A three-state model of the double occupancy of C5 in the pentadienyl anion, bounded by hand

The pentadienyl anion, C₅H₇⁻, is the planar all-trans zigzag CH₂–CH–CH–CH–CH₂, numbered 1 to 5 in that order. Its chain bonds lie in the yz plane at ±30° to +y, with the even atoms towards +z, and all its angles are 120°. Its bonds, and their symmetric copies, are C1–C2 = 1.39, C2–C3 = 1.43 and C–H = 1.09 Å. Take the Coulomb Hamiltonian Ĥ of 6 π electrons (32 more are frozen) in 5 orbitals: π₁² π₂² π₃² of Hartree–Fock (RHF) in cc-pVDZ, and the 2 virtual π combinations closest to the STO-3G space. A is the double occupancy of C5, n↑n↓ in its atomic π orbital, averaged over its C₂v images. Atomic orbitals are the valence STO-3G functions, projected on the active orbitals and Löwdin-orthogonalized.

Keep only the RHF determinant Φ and the normalized parts π₃² → π₄² of ĤΦ and π₂ → π₄ of AΦ. In that order, rounding defines a finite model. With rows separated by semicolons, the energy above Φ's, in 0.01 Eh, is
H = [0, 6, 0; 6, 58, −9; 0, −9, 46],
and A = 0.4977 + 0.01B, with
B = [0, 6, 25; 6, −13, −11; 25, −11, 0].
Enclose ⟨B⟩ in the lowest eigenvector ψ of H, whose eigenvalue is E₀. Bounds are rounded outwards.

The bounds on s² and 2sΔ, and the second proof's energy U, are rounded up before they are used, and one s² is then shown with a digit less. Widths and the percentage come from the printed numbers.

Without its first row and column, H has Gershgorin discs that start at 58 − 9 = 49 and 46 − 9 = 37. By interlacing, its second eigenvalue is at least β = 37. The discs of B give −36 ≤ B ≤ 36. A trial vector with mean energy U and variance σ² is within an angle of ψ whose sine s obeys s² ≤ σ²/(σ² + (β − U)²). If B has mean b and variance Δ² in it, splitting ψ along and across it gives b − 2sΔ − s²(b + 36) ≤ ⟨B⟩ ≤ b + 2sΔ + s²(36 − b).

Φ itself has U = b = 0, σ² = 6² = 36 and Δ² = 6² + 25² = 661. So s² ≤ 36/(36 + 37²) ≈ 0.0257, 2sΔ ≤ 8.25, and ⟨B⟩ lies in [−10, 10].

First-order perturbation theory gives (1, −6/58, 0/46), and 20 times that rounds to v = (20, −2, 0). Then v·v = 404, Hv = (−12, 4, 18) and Bv = (−12, 146, 522), so U = −248/404 ≈ −0.613861, σ² = 484/404 − U² ≈ 0.82119, b = −532/404 ≈ −1.317 and Δ² = 293944/404 − b² ≈ 725.9. So s² ≤ 0.82119/(0.82119 + 37.614²) ≈ 0.000581, 2sΔ ≤ 1.30, and ⟨B⟩ lies in [−2.7, 0.1].

Correcting each entry but the first by its residual over H_ii − U gives (20, −2 − 2.8/58.6, −18/46.6), and 5 times that rounds to v = (100, −10, −2). Then v·v = 10104, Hv = (−60, 38, −2) and Bv = (−110, 752, 2610), so U = −6376/10104 ≈ −0.631037, σ² = 5048/10104 − U² ≈ 0.10140, b = −23740/10104 ≈ −2.350 and Δ² = 7389704/10104 − b² ≈ 725.8. So s² ≤ 0.10140/(0.10140 + 37.631²) ≈ 7.2×10⁻⁵, 2sΔ ≤ 0.456, and ⟨B⟩ lies in [−2.81, −1.89].

Correcting each entry but the first by its residual over H_ii − U gives (100, −10 − 31.7/58.6, −2 + 3.3/46.6), and 5 times that rounds to v = (500, −53, −10). Then v·v = 252909, Hv = (−318, 16, 17) and Bv = (−568, 3799, 13083), so U = −160018/252909 ≈ −0.63270979, σ² = 101669/252909 − U² ≈ 0.0016767, b = −616177/252909 ≈ −2.436 and Δ² = 185919914/252909 − b² ≈ 729.2. So s² ≤ 0.0016767/(0.0016767 + 37.633²) ≈ 1.19×10⁻⁶, 2sΔ ≤ 0.0590, and ⟨B⟩ lies in [−2.50, −2.37].

A second proof needs no gap. If H + λB − L is positive, its mean in ψ gives λ⟨B⟩ ≥ L − E₀ ≥ L − U, with U = −0.6327 from the last v. Each L is just under the lowest eigenvalue of H + λB, found numerically, at the best of 12 round λ of each sign. For λ = 0.002 and L = −0.63771 that matrix is [0.63771, 6.012, 0.05; 6.012, 58.61171, −9.022; 0.05, −9.022, 46.63771]. Eliminating from the last row up, exactly but shown rounded, leaves [0.637656, 6.021672; 6.021672, 56.866417], and finally 0.637656 − 6.021672²/56.866417 ≈ 1×10⁻⁵. All pivots are positive, so ⟨B⟩ ≥ (−0.63771 + 0.6327)/0.002 = −2.505.

For λ = −0.001 and L = −0.63031 that matrix is [0.63031, 5.994, −0.025; 5.994, 58.64331, −8.989; −0.025, −8.989, 46.63031]. Eliminating from the last row up, exactly but shown rounded, leaves [0.630297, 5.989181; 5.989181, 56.910486], and finally 0.630297 − 5.989181²/56.910486 ≈ 4×10⁻⁶. All pivots are positive, so ⟨B⟩ ≤ (−0.63031 + 0.6327)/(−0.001) = −2.39.

The second proof's interval is 1.1 times narrower than the first proof's best. Together they put ⟨B⟩ in [−2.5, −2.39], and this model's ⟨A⟩ in [0.4727, 0.4738]. Diagonalization (uncertified) gives E₀ = −0.63274, a second eigenvalue of 41.4 against β = 37, and ⟨B⟩ = −2.447, of whose size the width is 4.5%. With all ¹A₁ states of these orbitals, ⟨A⟩ would be 0.418; the bounds cover neither the truncation nor the rounding.